A donor in a parabolic wire

The confinement has ω_x = 0.5 and ω_y = 1. In effective atomic units and without spin, H = ½p² + 0.125x² + ½y² − 1/r. Enclose E, the lowest level with even parity under x → −x, odd parity under y → −y and even parity under z → −z, in the 3D continuum.

Bounds, including intermediate ones, are rounded outwards (lower ones down, upper ones up). Gaps and percentages come from the printed numbers.

Expanded, H = H₀ − 1/r with H₀ = ½p² + 0.125x² + ½y². Its normal modes have Ω = 0.5 along x; Ω = 1 along y, with one quantum of 1 for the odd parity, and motion along z is free. So its spectrum in the sector starts at E₀ = 1.75.

Dropping the harmonic terms leaves the Coulomb level n = 2, so E ≥ −1/8. Giving 0.17p² to the attraction puts its level n = 2 at −0.125/0.34. Then H₀ − 0.17p² starts at 1.75·√0.66 ≥ 1.4217. Together, E ≥ 1.0540. From above, the trial function r e^(−λr) with nℓ, abs(m) = 2p, 1 has ⟨H⟩ = 0.5λ² − 0.5λ + 2.4375/λ², and λ = 1.6 gives E ≤ 1.4322.

To prove E ≥ ε, show that H − ε has no negative eigenvalue. For a share t of the kinetic energy, write H − ε = [t(p² + λ²)/2 − 1/r] + W. The bracket is diagonal in the Sturmians, which are Coulomb functions with the common exponent λ and ⟨1/r⟩ = 1. Its entries are tλn − 1, with n = radial nodes + ℓ + 1, so only the first few are negative. If W ≥ 0, then W ≥ WP(PWP)⁻¹PW for any projector P (Aronszajn), and with P on a few Sturmians that leaves a finite matrix. For one function φ, with w = ⟨s, Wφ⟩ on each Sturmian s, the determinant changes sign, so that one negative eigenvalue is lifted, if ⟨φ, Wφ⟩ + Σw²/(tλn − 1) < 0. Sturmians left out of a table have w = 0.

Take t = 0.243, λ = 1.8 and ε = 1.123. Then H₀ − 0.1215p² starts at 1.75·√0.757 ≥ 1.5226. That is at least ε + tλ²/2 = 1.51666, so W ≥ 0. For the single Sturmian φ with nℓ, abs(m) = 2p, 1,
  Wφ = [2.7252/r − 2.743 + 0.125x² + ½y²]φ.
The table has each operator's element between s and φ at λ = 1. By scaling, w is their sum with the weights −2.743/1.8 ≈ −1.52389, 0.125/1.8³ ≈ 0.0214335 and 0.5/1.8³ ≈ 0.0857339, plus 2.7252 for s = φ.
s (nℓ, abs(m)) | overlap | x² | y² | w | tλn − 1 | w²/(tλn − 1)
2p, 1 | 2 | 3 | 9 | 0.51333 | −0.1252 | −2.1047
3p, 1 | −1 | −9/2 | −27/2 | 0.27003 | 0.3122 | 0.23356
4p, 1 | 0 | 9√10/10 | 27√10/10 | 0.79301 | 0.7496 | 0.83893
4f, 3 | 0 | 6 | −6 | −0.38580 | 0.7496 | 0.19856
4f, 1 | 0 | −2√15/5 | −6√15/5 | −0.43166 | 0.7496 | 0.24857
5p, 1 | 0 | −3√5/10 | −9√5/10 | −0.18691 | 1.187 | 0.029432
5f, 3 | 0 | −3√2/2 | 3√2/2 | 0.13640 | 1.187 | 0.015674
5f, 1 | 0 | √30/10 | 3√30/10 | 0.15261 | 1.187 | 0.019621
The last column and ⟨φ, Wφ⟩ = 0.51333 add up to −0.0070 < 0. That lifts the bracket's only negative entry, so E ≥ 1.123.

Now P takes all Sturmians with n ≤ N. The upper bound is Rayleigh–Ritz's in the same shells, with its own λ, and both are checked in interval arithmetic.
N | functions | λ | t | lower | upper | gap/binding | seconds, given λ
2 | 1 | 1.8 | 0.243 | 1.123 | 1.44 | 0.57 | 0.02
3 | 2 | 2.5 | 0.15 | 1.136 | 1.33 | 0.35 | 0.01
4 | 5 | 2 | 0.2 | 1.165 | 1.230 | 0.12 | 0.01
6 | 14 | 2 | 0.195 | 1.179 | 1.1994 | 0.037 | 0.02
8 | 30 | 2.5 | 0.138 | 1.1900 | 1.1942 | 0.0075 | 0.02
11 | 70 | 3 | 0.103 | 1.19221 | 1.19285 | 0.0011 | 0.05
15 | 168 | 2.5 | 0.138 | 1.192569 | 1.192613 | 7.9e-5 | 0.2
21 | 440 | 3 | 0.103 | 1.1925960 | 1.1925975 | 2.7e-6 | 1
The binding energy obeys 0.5574025 ≤ E₀ − E ≤ 0.5574040, and relative gaps use its lower end. The earlier lower bounds fall short of the best upper one by 236% (free atom), 25% (shared kinetic energy) and 12% (one-function projection). For a host like GaN (mass 0.22, permittivity 9.5) the energy unit is 66.3 meV, so this level lies about 37.0 meV below E₀.

Keeping only the lowest angular momenta, at N = 15 and the same λ, with t searched afresh:
max ℓ | its weight in ψ at N = 21 (uncertified) | lower | upper
1 | 0.8940 | 1.149 | 1.31
3 | 0.0924 | 1.181 | 1.212
5 | 0.0115 | 1.1895 | 1.1966
7 | 0.0017 | 1.19179 | 1.19352
9 | 3.0e-4 | 1.19236 | 1.19283

The best Ritz function's moments (uncertified), with the first trial's in brackets, are ⟨1/r⟩ ≈ 0.679 (0.800), ⟨x²⟩ ≈ 0.755 (0.586), ⟨y²⟩ ≈ 1.34 (1.76) and ⟨z²⟩ ≈ 1.43 (0.586).

Other levels, bounded the same way:
sector | level | lower | upper | level − E ≥ | ≤
even in x, even in y, even in z | 1 | −0.17269 | −0.17267 | −1.36529 | −1.36526
even in x, even in y, odd in z | 1 | 0.47246 | 0.47274 | −0.72014 | −0.71985
odd in x, even in y, even in z | 1 | 0.76374 | 0.76375 | −0.42886 | −0.42884

Varying a factor on the confining frequencies:
factor | E₀ | binding at least | at most
0.3 | 0.525 | 0.35071 | 0.35073
0.7 | 1.225 | 0.48505 | 0.48506
1 | 1.75 | 0.55740 | 0.55741
1.4 | 2.45 | 0.63583 | 0.63585